How low can the lattice energy of rigid-ion CsLaF₄ be, over all crystal structures?

Ions are modelled as classical hard spheres with central point charges: Cs⁺ of radius 1.7 Å, La³⁺ of radius 1.15 Å and F⁻ of radius 1.35 Å. Two ions that don't overlap have the energy Z_i Z_j/r, with r in Å, so the unit is e²/(4πε₀ Å), about 14.4 eV. The radii only define a model, which needn't reproduce a real compound. Bound E₀, the infimum of the Ewald energy per formula unit over all periodic arrangements with the composition CsLaF₄, at any density and with any cell.

Bounds are rounded outwards (lower ones down, upper ones up), and the separate crystals' energies up. Gaps come from the printed bounds, as does the final percentage saved, which is rounded up.

Onsager spreads each charge over its ion's surface. By Newton's theorem no pair energy changes, and the total with the self-energies Z²/(2R) is a nonnegative field energy. So E₀ ≥ −(1/1.7 + 9/1.15 + 4/1.35)/2 ≈ −(0.5882 + 7.8261 + 2.963)/2 ≥ −5.69. Shells of like sign may overlap, since that only lowers their repulsion. So the cations' shells can grow by δ if the anions' shrink by δ. The best δ solves 1/(1.7 + δ)² + 9/(1.15 + δ)² = 4/(1.35 − δ)², and δ = 0.37 gives E₀ ≥ −(1/2.07 + 9/1.52 + 4/0.98)/2 ≈ −(0.4831 + 5.9211 + 4.0816)/2 ≥ −5.243.

The contact distances are Cs–Cs 3.4, Cs–La 2.85, Cs–F 3.05, La–La 2.3, La–F 2.5, F–F 2.7, and the radius ratios are 1.26 and 0.85. Each structure type (or its antitype) below has its free parameters tuned within a range and is shrunk until ions touch. Only the nearest shells are listed.
type | F around Cs | F around La | touching, to 0.5% | volume (Å³) | E, at most
TlAlF₄ (c/a = 1.72) | 8 at 3.97, 8 at 4.97 | 6 at 2.50, 16 at 5.59 | La–F | 215 | −4.040
zircon (c/a = 0.95) | 4 at 3.06, 4 at 4.02 | 4 at 2.50, 4 at 4.69 | Cs–F, La–F | 237 | −3.759
The first is P4/mmm with a = 5.000 and c/a = 1.72, Cs at (1/2, 1/2, 1/2), La at (0, 0, 0), F at (0, 1/2, 0) and (0, 0, 0.291). Separate crystals, CsF (CsCl type, −0.5779) + LaF₃ (Y(OH)₃ type, −3.7793), give −4.357, which is lower.
The TlAlF₄ type lies 1.203 above the better smearing bound. No shells overlap in it, so all of that is field energy.

More generally, replace each pair energy by a smooth h_ij(r) that is no larger beyond contact. If the matrix of Fourier transforms ĥ_ij(k) is positive semidefinite, the sum of h over all pairs and self-pairs is a sum of squares over k, so E₀ ≥ −[h_CsCs(0) + h_LaLa(0) + 4h_FF(0)]/2. A semidefinite program takes h_ij as a Gaussian-smoothed pair energy plus a polynomial in r² times a Gaussian, and interval arithmetic verifies it. Its dual is the relaxed optimum, a set of neighbour shells (uncertified, and counted only above 0.02 neighbours) that no crystal need have. Gaps are relative to the best lattice energy found.
method | F touching Cs | F touching La | h_CsCs(0), h_LaLa(0), h_FF(0) | lower bound | gap | seconds (per Gaussian width)
ionic radii | – | – | 0.588, 7.826, 0.741 | −5.69 | 31% | –
shifted radii | – | – | 0.4831, 5.9211, 1.0204 | −5.243 | 20% | –
degree 3 | 5.41 | 16.5 | 0.4842, 5.6873, 0.8822 | −4.851 | 11% | 0.7
degree 7 | 4.22 | 14.4 | 0.4229, 4.9774, 0.9990 | −4.699 | 7.8% | 1.1
degree 15 | 4.09 | 14.2 | 0.417, 4.917, 1.010 | −4.687 | 7.6% | 2.3
degree 23 | 4.09 | 14.2 | 0.4163, 4.9077, 1.0122 | −4.687 | 7.6% | 4.6
So −4.687 ≤ E₀ ≤ −4.357.

nearest shells | relaxed optimum | TlAlF₄ type
Cs around Cs | 11.8 at 7.50, 2046 at 12.18 | 4 at 5.00, 4 at 7.07
La around Cs | 3.44 at 4.46, 1.32 at 6.83 | 8 at 5.57, 16 at 9.00
F around Cs | 4.09 at 3.05, 5.12 at 5.04 | 8 at 3.97, 8 at 4.97
La around La | 12.3 at 3.88, 13.9 at 6.12 | 4 at 5.00, 4 at 7.07
F around La | 14.2 at 2.50, 16.9 at 4.38 | 6 at 2.50, 16 at 5.59
F around F | 9.39 at 2.70, 20.5 at 4.32 | 6 at 3.54, 0.5 at 3.59
Without the hard cores between like charges, the bound falls to −4.705, and the optimum has F–F pairs at 2.63.

So forming CsLaF₄ from the separate crystals above can save at most 7.6% of their lattice energy.